7 repelling beads joined by 11 springs

Classical beads a to g move in three dimensions. Each of the springs ab, ag, bc, be, bg, cd, ce, cg, de, ef, fg has the energy r²/2, and each of the 21 pairs of beads adds 1/r³, r being their distance. Springs can cross. Enclose the lowest energy E₀.

Bounds are rounded outwards (lower ones down, upper ones up), the best c down, and energies in other dimensions up. Gaps come from the printed bounds.

For any w > 0, 1/r³ ≥ m(w) − wr²/2 with m = (5/2)(w/3)^(3/5), and equality at w = 3/r⁵. Giving each pair a weight w leaves Σ m(w) plus a quadratic form in the positions, with the matrix Ω = L − L(w), where L is the springs' graph Laplacian and L(w) that of the weights. So Ω ⪰ 0 proves E₀ ≥ Σ m(w).

Equal weights. The degrees are 2, 4, 4, 2, 4, 2, 4, and det(λ − L) = λ(λ³ − 11λ² + 36λ − 31)(λ³ − 11λ² + 36λ − 35). Its lowest nonzero root, 1.3489, must cover the eigenvalue 7w of L(w), so w = 0.1927 and E₀ ≥ 10.11.

Paths. There are 11, 9, 1 pairs at graph distances D = 1, 2, 3. Try w = c/D⁵. By Cauchy–Schwarz a pair's r² is at most D times the sum of r² along a shortest path, so it loads each spring there by c/D⁴, shared equally among such paths. The loads, divided by c, are
be cg: 1 + (7/3)/16 + (1/3)/81 = 1.1499
ef fg: 1 + (7/3)/16 = 1.1458
ab cd: 1 + (3/2)/16 + (2/3)/81 = 1.102
ag de: 1 + (3/2)/16 + (1/3)/81 = 1.0979
bc: 1 + 1/16 + (1/3)/81 = 1.0666
bg ce: 1 + (5/6)/16 = 1.0521
Loads up to 1 keep Ω ⪰ 0, so c ≈ 0.8696. The unrounded c gives m ≈ 1.1892, 0.1487, 0.0440 and E₀ ≥ 14.46. Testing Ω directly allows c = 0.9102, for 14.86.

Free weights. E is convex in the Gram matrix of the beads, so its minimum in 6 dimensions is easy to find, and its unrounded distances give the best w, here rounded down.
pairs | D | r | w | m
ab cd | 1 | 1.284 | 0.858 | 1.17967
ag de | 1 | 1.287 | 0.851 | 1.17388
bc | 1 | 1.259 | 0.949 | 1.25322
be cg | 1 | 1.335 | 0.707 | 1.05031
bg ce | 1 | 1.245 | 1 | 1.29320
ef fg | 1 | 1.332 | 0.714 | 1.05654
ac bd | 2 | 2.128 | 0.0688 | 0.25955
ae dg | 2 | 2.453 | 0.0337 | 0.16914
af df | 2 | 2.356 | 0.0413 | 0.19109
bf cf | 2 | 1.885 | 0.125 | 0.37138
eg | 2 | 1.689 | 0.218 | 0.51849
ad | 3 | 3.277 | 0.00793 | 0.07100
Ω has the diagonal 0.139, 0.292, 0.292, 0.139, 0.476, 0.239, 0.476, and exact elimination finds only the positive pivots 0.139, 0.147, 0.256, 0.004, 0.004, 0.004. So E₀ ≥ 15.3322. Weights of 14 digits (<0.01 s) give 15.342133, and with the best of 150 descents in 3D,
15.342133 ≤ E₀ ≤ 15.342134.

Relative to the upper bound, the gap is 34% with equal weights, 5.7% with paths, 3.1% with the best c and under 0.0001% with free weights. The relaxed optimum spans 3 dimensions (numerically), with Σx² = 6.66, 2.60, 0.931 along its principal axes. The best energies found in 1D (26.5965) and in 2D (15.9935) obey the same bound.